Free energy of the spin-½ XY ferromagnet on the stacked square–octagon lattice with two types of bond at T = 3

The infinite stacked square–octagon lattice has sites A, B, C and D in each cell (x,y,z). With a bare letter meaning cell 0, the bonds of type 1 are the translates of A–B, A–C, A–D(0,−1,0), B–C(−1,0,0), B–D and C–D; those of type 2 are the translates of A–A(0,0,1), B–B(0,0,1), C–C(0,0,1) and D–D(0,0,1). Each site has Pauli matrices X, Y, Z, and H is the sum of −XᵢXⱼ − YᵢYⱼ over bonds of type 1 and −(1/4) XᵢXⱼ − (1/4) YᵢYⱼ over bonds of type 2. Bound f = −T ln tr e^(−H/T) per site.

Bounds are rounded outwards (lower ones down, upper ones up). Gaps and their scale Δ come from the printed numbers, and Δ is rounded up.

Cover the lattice with copies of a tile of N sites. The product of their Gibbs states gives Nf ≤ −T ln tr e^(−H_tile/T) + ⟨cut bonds⟩ (Gibbs–Bogoliubov).

The tile 1 = A, 2 = B, 3 = C, 4 = D has these levels, with Sᶻ = ΣZᵢ/2.
Sᶻ = 0: on ↑↑↓↓, ↑↓↑↓, ↑↓↓↑, ↓↑↑↓, ↓↑↓↑, ↓↓↑↑, [0, 0, −2, −2, 0, 0; 0, 0, −2, −2, 0, 0; −2, −2, 0, 0, −2, −2; −2, −2, 0, 0, −2, −2; 0, 0, −2, −2, 0, 0; 0, 0, −2, −2, 0, 0] gives −4√2, 0 (×4), 4√2
Sᶻ = ±1: on ↑↑↑↓, ↑↑↓↑, ↑↓↑↑, ↓↑↑↑, [0, −2, −2, 0; −2, 0, 0, −2; −2, 0, 0, −2; 0, −2, −2, 0] gives −4, 0 (×2), 4
Sᶻ = ±2: 0
The trace is e^(1.8856) + 2e^(4/3) + 10 + 2e^(−4/3) + e^(−1.886) ≈ 24.857, and the cut bonds average zero, so f ≤ −2.4098.

These are the bounds from the tiles found to keep the most squared coupling, with times that leave out that search.
N | bonds kept | f ≤ | time
4 | 4 of 10 | −2.4098 | <0.01 s
8 | 9 of 20 | −2.4454 | 0.01 s
12 | 14 of 30 | −2.4526 | 0.9 s

Now order the sites by z, then y, then x, then letter. Give each a shield, a few earlier sites, and let h be its bonds to earlier sites. By strong subadditivity, f is at least the mean over sites of ⟨h⟩ − T[S(site and shield) − S(shield)]. Each term alone is at least −T ln λmax(R), where R is e^(−h/T) traced over the site.
A has the earlier neighbours D(0,−1,0), A(0,0,−1), and R has eigenvalues 2.130, 2.246 (×2), 2.361. Its shield then grows by C(−1,0,0), C(0,0,−1), B(0,0,−1).
B has the earlier neighbours A, C(−1,0,0), B(0,0,−1), and R has eigenvalues 2.014 (×2), 2.437 (×2), 2.494 (×2), 3.032 (×2). Its shield then grows by D(0,0,−1), A(0,1,−1).
C has the earlier neighbours A, C(0,0,−1), and R has eigenvalues 2.130, 2.246 (×2), 2.361. Its shield then grows by B, B(1,0,−1), D(0,0,−1).
D has the earlier neighbours C, B, D(0,0,−1), and R has eigenvalues 2.014 (×2), 2.437 (×2), 2.494 (×2), 3.032 (×2). Its shield then grows by A(0,1,−1), C(0,1,−1).
So −(3/4) ln(2.361 × 3.032 × 2.361 × 3.032) gives f ≥ −2.96. The Markov entropy decomposition instead minimizes that mean over density matrices that agree wherever their images under H's symmetries overlap, with shields grown to k sites. Its gap to the best tiling's f ≤ −2.4526 is given relative to Δ = 0.545, the most that the best lower bound lets f lie below −T ln 2.
k | unknown averages | f ≥ | gap/Δ | time
2 | 33 | −2.7645 | 57% | 0.2 s
3 | 61 | −2.6823 | 42% | 0.2 s
4 | 187 | −2.6396 | 34% | 0.6 s
5 | 844 | −2.6240 | 31% | 4 s

These are some uncertified averages in the density matrices that attain those bounds, with a dash where none of them holds the sites.
average | k = 2 | k = 3 | k = 5
⟨XX⟩ on A, B | 0.385 | 0.358 | 0.349
⟨XX⟩ on A, D(0,−1,0) | 0.377 | 0.352 | 0.348
⟨XX⟩ on A, A(0,0,1) | 0.284 | 0.276 | 0.140
⟨XX⟩ on A, C(−1,0,0) | 0.559 | 0.284 | 0.248
⟨XX⟩ on D(0,−1,0), A(0,0,−1) | 0.500 | 0.472 | 0.137
⟨XX⟩ on D(0,−1,0), C(−1,0,0) | – | 0.508 | 0.476
⟨XX⟩ on A(0,0,−1), C(−1,0,0) | – | 0.579 | 0.174
⟨XX⟩ on A, B(0,0,−1) | 0.485 | 0.413 | 0.132
⟨XX⟩ on C, B | 0.561 | 0.249 | 0.210

With translations as the only lattice symmetry, k = 4 gives −2.6538. For comparison, the high-temperature series −T ln 2 − (25/16)T⁻¹ + (353/512)T⁻³ is no bound. It is set beside the bounds on f here.
T | k = 4 ≥ | tiles ≤ | series
12 | −8.450 | −8.414 | −8.448
6 | −4.428 | −4.351 | −4.416
3 | −2.640 | −2.452 | −2.575
3/2 | −2.120 | −1.704 | −1.877
3/4 | −2.114 | −1.508 | −0.969